Testing the harmonic approximation for a cosh-type well in two-dimensional hyperbolic space

(a) A particle in two-dimensional hyperbolic space of curvature −1 has H = −∇² + V with V = (1/4) cosh⁴r − sech⁴r (ħ²/2m = 1), where r is the distance from a fixed point. E₀ is its lowest energy. Let C be the estimate of E₀ from the harmonic approximation at the minimum of V. Prove or refute the claim E₀ ≥ C.
(b) As in (a), with V = cosh⁴r − sech⁴r.

Bounds are rounded outwards (lower ones down, upper ones up), and in the proof C is rounded towards E₀. Gaps and percentages come from the rounded numbers as printed.

(a) The ground state has no node, so work among radial states. Here ∇²ψ = ψ″ + ψ′ coth r, with weight sinh r. Put y = sech²r ∈ (0, 1], so that y′ = −2y tanh r, tanh²r = 1 − y and V = 1/(4y²) − y².

V is least at r = 0, where V ≈ −3/4 + (5/2)r², a 2-dimensional oscillator. So C = −3/4 + 2√(5/2) = √10 − 3/4 < 2.42.

For real W(r), integrating ‖ψ′ + Wψ‖² by parts gives H = A†A + U, with A = d/dr + W and U = V + div W − W², where div W = W′ + W coth r. As A†A ≥ 0, E₀ ≥ inf U, and a number lies under U if the difference can be written with no negative term. With W = (a/y + b) tanh r, U = (1/4 − a²)/y² + (a² − 2ab + 3a)/y + 2ab − b² − a + b + (b² + b)y − y², and inf U is largest near a = 0.500 and b = 1.21. For W = (1/(2y) + 5/4) tanh r,
  div W = 3/(2y) + 3/4 + 5y/4 and W² = 1/(4y²) + 1/y + 5/16 − 25y/16
  U = 1/(2y) + 7/16 + 45y/16 − y²
  y(U − 31/12) = 1/2 − 103y/48 + 45y²/16 − y³ = (y − 1/2)²(71/48 − y) + (1/3)(y − 5/8)² ≥ 0
so E₀ ≥ 31/12 > 2.58. That exceeds C, so the claim is true here.

Upper bound. The mean energy of any trial state is at least E₀. The state ψ = (sech r)^a has ⟨yⁿ⁺¹⟩/⟨yⁿ⟩ = (2a + 2n − 1)/(2a + 2n + 1), and kinetic energy 2a²/(2a + 1). So ⟨H⟩ = 2a²/(2a + 1) + (2a − 1)/(4(2a − 5)) − (2a − 1)/(2a + 3), which has a minimum near a = 3.25, and a = 3 gives E₀ ≤ 18/7 + 5/4 − 5/9 = 823/252 < 3.27.

A more flexible state does better. Take ψ = (1 − y/2)φ with φ = (sech r)^(7/2), so that ψ′/φ = (11y/4 − 7/2) tanh r. Averaging over the normalized φ², ⟨yⁿ⁺¹⟩/⟨yⁿ⟩ = (n + 3)/(n + 4), so ⟨1/y²⟩ = 3, ⟨1/y⟩ = 3/2, ⟨y⟩ = 3/4, ⟨y²⟩ = 3/5, ⟨y³⟩ = 1/2 and ⟨y⁴⟩ = 3/7. Then
  norm = ⟨1 − y + y²/4⟩ = 1 − 3/4 + 3/20 = 2/5
  kinetic = ⟨49/4 − 63y/2 + 429y²/16 − 121y³/16⟩ = 49/4 − 189/8 + 1287/80 − 121/32 = 149/160
  potential = ⟨1/(4y²) − 1/(4y) + 1/16 − y² + y³ − y⁴/4⟩ = 3/4 − 3/8 + 1/16 − 3/5 + 1/2 − 3/28 = 129/560
and E₀ ≤ (149/160 + 129/560)/(2/5) = 1301/448 < 2.91.

So 2.58 ≤ E₀ ≤ 2.91, a gap of 9.6% of the zero-point energy (3.45). Numerically (uncertified) E₀ ≈ 2.704. On the same scale the lower bound misses it by 3.6%, and the upper bounds 3.27 and 2.91 by 16% and 6.0%. C ≈ 2.412 lies below the numerical E₀ by 8.5% of that scale.

(b) Put y = sech²r ∈ (0, 1], so that y′ = −2y tanh r, tanh²r = 1 − y and V = 1/y² − y².

V is least at r = 0, where V ≈ 4r², a 2-dimensional oscillator. So C = 2·2 = 4.

With W = (a/y + b) tanh r, U = (1 − a²)/y² + (a² − 2ab + 3a)/y + 2ab − b² − a + b + (b² + b)y − y², and inf U is largest near a = 1.00 and b = 1.46. For W = (1/y + 3/2) tanh r,
  div W = 3/y + 1/2 + 3y/2 and W² = 1/y² + 2/y − 3/4 − 9y/4
  U = 1/y + 5/4 + 15y/4 − y²
  y(U − 24/5) = 1 − 71y/20 + 15y²/4 − y³ = (y − 2/3)²(719/480 − y) + (147/160)(y − 38/63)² ≥ 0
so E₀ ≥ 24/5 = 4.8. That exceeds C, so the claim is true here.

Upper bound. The state ψ = (sech r)^a has ⟨yⁿ⁺¹⟩/⟨yⁿ⟩ = (2a + 2n − 1)/(2a + 2n + 1), and kinetic energy 2a²/(2a + 1). So ⟨H⟩ = 2a²/(2a + 1) + (2a − 1)/(2a − 5) − (2a − 1)/(2a + 3), which has a minimum near a = 3.97, and a = 4 gives E₀ ≤ 32/9 + 7/3 − 7/11 = 520/99 < 5.253.

A more flexible state does better. Take ψ = (1 − 2y/3)φ with φ = sech⁵r, so that ψ′/φ = (14y/3 − 5) tanh r. Averaging over the normalized φ², ⟨yⁿ⁺¹⟩/⟨yⁿ⟩ = (2n + 9)/(2n + 11), so ⟨1/y²⟩ = 9/5, ⟨1/y⟩ = 9/7, ⟨y⟩ = 9/11, ⟨y²⟩ = 9/13, ⟨y³⟩ = 3/5 and ⟨y⁴⟩ = 9/17. Then
  norm = ⟨1 − 4y/3 + 4y²/9⟩ = 1 − 12/11 + 4/13 = 31/143
  kinetic = ⟨25 − 215y/3 + 616y²/9 − 196y³/9⟩ = 25 − 645/11 + 616/13 − 196/15 = 1462/2145
  potential = ⟨1/y² − 4/(3y) + 4/9 − y² + 4y³/3 − 4y⁴/9⟩ = 9/5 − 12/7 + 4/9 − 9/13 + 4/5 − 4/17 = 28024/69615
and E₀ ≤ (1462/2145 + 28024/69615)/(31/143) < 5.002.

So 4.800 ≤ E₀ ≤ 5.002, a gap of 4.1% of the zero-point energy. Numerically (uncertified) E₀ ≈ 4.9163. On the same scale the lower bound misses it by 2.4%, and the upper bounds 5.253 and 5.002 by 6.8% and 1.7%. C = 4 lies below the numerical E₀ by 19% of that scale.